Handy–Bessis bounds for a superconducting island with Josephson energy −20 cos φ + 0.8 cos 2φ

A superconducting island has H = 4n² + V in units of its charging energy e²/2C, with V = −20 cos φ + 0.8 cos 2φ. The phase φ has period 2π, and n = −i d/dφ counts Cooper pairs, with no cut-off. V has a local minimum of −19.2 at φ = 0; a local maximum of 20.8 at φ = π. Bound the lowest level, E₀.

Bounds, including derived ones, are rounded outwards (lower ones down, upper ones up). Widths come from the printed numbers.

The lowest state has no node, so cₜ = ∫ψ cos tφ dφ are the moments of a positive measure. For a test function h, (H − E)h = R with
  R = −4h″ + (−20 cos φ + 0.8 cos 2φ − E)h.
At E = E₀, ∫Rψ dφ = 0. Taking h = cos tφ gives
  0.4cₜ₊₂ − 10cₜ₊₁ + [4t² − E]cₜ − 10cₜ₋₁ + 0.4cₜ₋₂ = 0
With c₀ = 1, in terms of E and c₁,
  c₂ = 1.25E + 25c₁
  c₃ = 25 + 31.25E + 614c₁ + 2.5Ec₁
  c₄ = 624 + 731.25E + 3.125E² + 14375c₁ + 125Ec₁
  c₅ = 13350 + 15562.5E + 156.25E² + 304739c₁ + 4435Ec₁ + 6.25E²c₁
  c₆ = (3752560 + 4390440E + 83750E² + 125E³ + 85340800c₁ + 2030000Ec₁ + 7500E²c₁)/16

Their Toeplitz matrix must be positive. Where that fails, some h has R > 0, which the integral above forbids at E₀. At E = −15,
  h = 2.5 + cos φ + cos 2φ
  h″ = −cos φ − 4 cos 2φ
  R = 27.9 − 40.6 cos φ + 23 cos 2φ − 9.6 cos 3φ + 0.4 cos 4φ
R is positive, with minimum 1.1 at φ = 0. As h > 0 too, the local energy E + R/h exceeds E, and E₀ > −15 (Barta).
At E = −13.555,
  h = 100.3 + 134.5 cos φ + 47 cos 2φ + 8 cos 3φ + cos 4φ
  h″ = −134.5 cos φ − 188 cos 2φ − 72 cos 3φ − 16 cos 4φ
  R = 33.3665 − 57.8525 cos φ + 44.725 cos 2φ − 29.76 cos 3φ + 16.355 cos 4φ − 6.8 cos 5φ + 0.4 cos 6φ
R is positive, with minimum 0.43 at φ = 0. Also h > 0, so E₀ > −13.555.
At E = −11,
  h = −0.6 − 2 cos φ − cos 2φ
  h″ = 2 cos φ + 4 cos 2φ
  R = 13 − 8.8 cos φ − 7.48 cos 2φ + 9.2 cos 3φ − 0.4 cos 4φ
R is positive, with minimum 0.65 at φ ≈ ±0.756. Here h changes sign at φ ≈ ±1.40. Kept only where h < 0, so that hR < 0, the test function is a trial state of energy below E, so E₀ < −11.
At E = −13.524,
  h = −106.7 − 147.6 cos φ − 50 cos 2φ − 9 cos 3φ − cos 4φ
  h″ = 147.6 cos φ + 200 cos 2φ + 81 cos 3φ + 16 cos 4φ
  R = 12.9892 − 15.1824 cos φ + 4.04 cos 2φ + 5.244 cos 3φ − 7.524 cos 4φ + 6.4 cos 5φ − 0.4 cos 6φ
R is positive, with minimum 0.30 at φ ≈ ±0.594. Here h < 0, so the local energy E + R/h is below E, and E₀ < −13.524.
The table has the best bounds found as more moments are used, each with an exactly checked h. Diagonalization guides the search for E. The interval's width is relative to the first excitation energy, E₁ − E₀ ≈ 11.0.

moments up to | largest parity block | E₀ | width | seconds
harmonic 2 | 2 | [−19.3, 20.9] | 3.7 | 0.02
harmonic 4 | 3 | [−14.5, −11.6] | 0.26 | 0.03
harmonic 6 | 4 | [−13.551, −13.529] | 0.0020 | 0.03
harmonic 8 | 5 | [−13.540847, −13.540798] | 4.5×10⁻⁶ | 0.03
harmonic 10 | 6 | [−13.5408219, −13.5408217] | 1.8×10⁻⁸ | 0.04

Let E* be the lowest level for V = −10 cos φ + 0.8 cos 2φ. With test functions h,
  R = −4h″ + (−10 cos φ + 0.8 cos 2φ − E)h
  0.4cₜ₊₂ − 5cₜ₊₁ + [4t² − E]cₜ − 5cₜ₋₁ + 0.4cₜ₋₂ = 0
  c₂ = 1.25E + 12.5c₁
  c₃ = 12.5 + 15.625E + 145.25c₁ + 2.5Ec₁
  c₄ = (2484 + 2325E + 50E² + 21250c₁ + 1000Ec₁)/16
At E = −5.8,
  h = 4.3 + 4 cos φ + cos 2φ
  h″ = −4 cos φ − 4 cos 2φ
  R = 5.34 − 7.2 cos φ + 5.24 cos 2φ − 3.4 cos 3φ + 0.4 cos 4φ
R is positive, with minimum 0.26 at φ ≈ ±1.72. Also h > 0, so E* > −5.8.
At E = −5,
  h = −2.9 − 4 cos φ − cos 2φ
  h″ = 4 cos φ + 4 cos 2φ
  R = 5.1 − 3.6 cos φ − 3.32 cos 2φ + 3.4 cos 3φ − 0.4 cos 4φ
R is positive, with minimum 0.43 at φ ≈ ±0.656. Here h changes sign at φ ≈ ±2.46, so E* < −5.
Moments up to harmonic 10 put E* in [−5.5194116, −5.5194115], and E* − E₀ in [8.0214101, 8.0214104].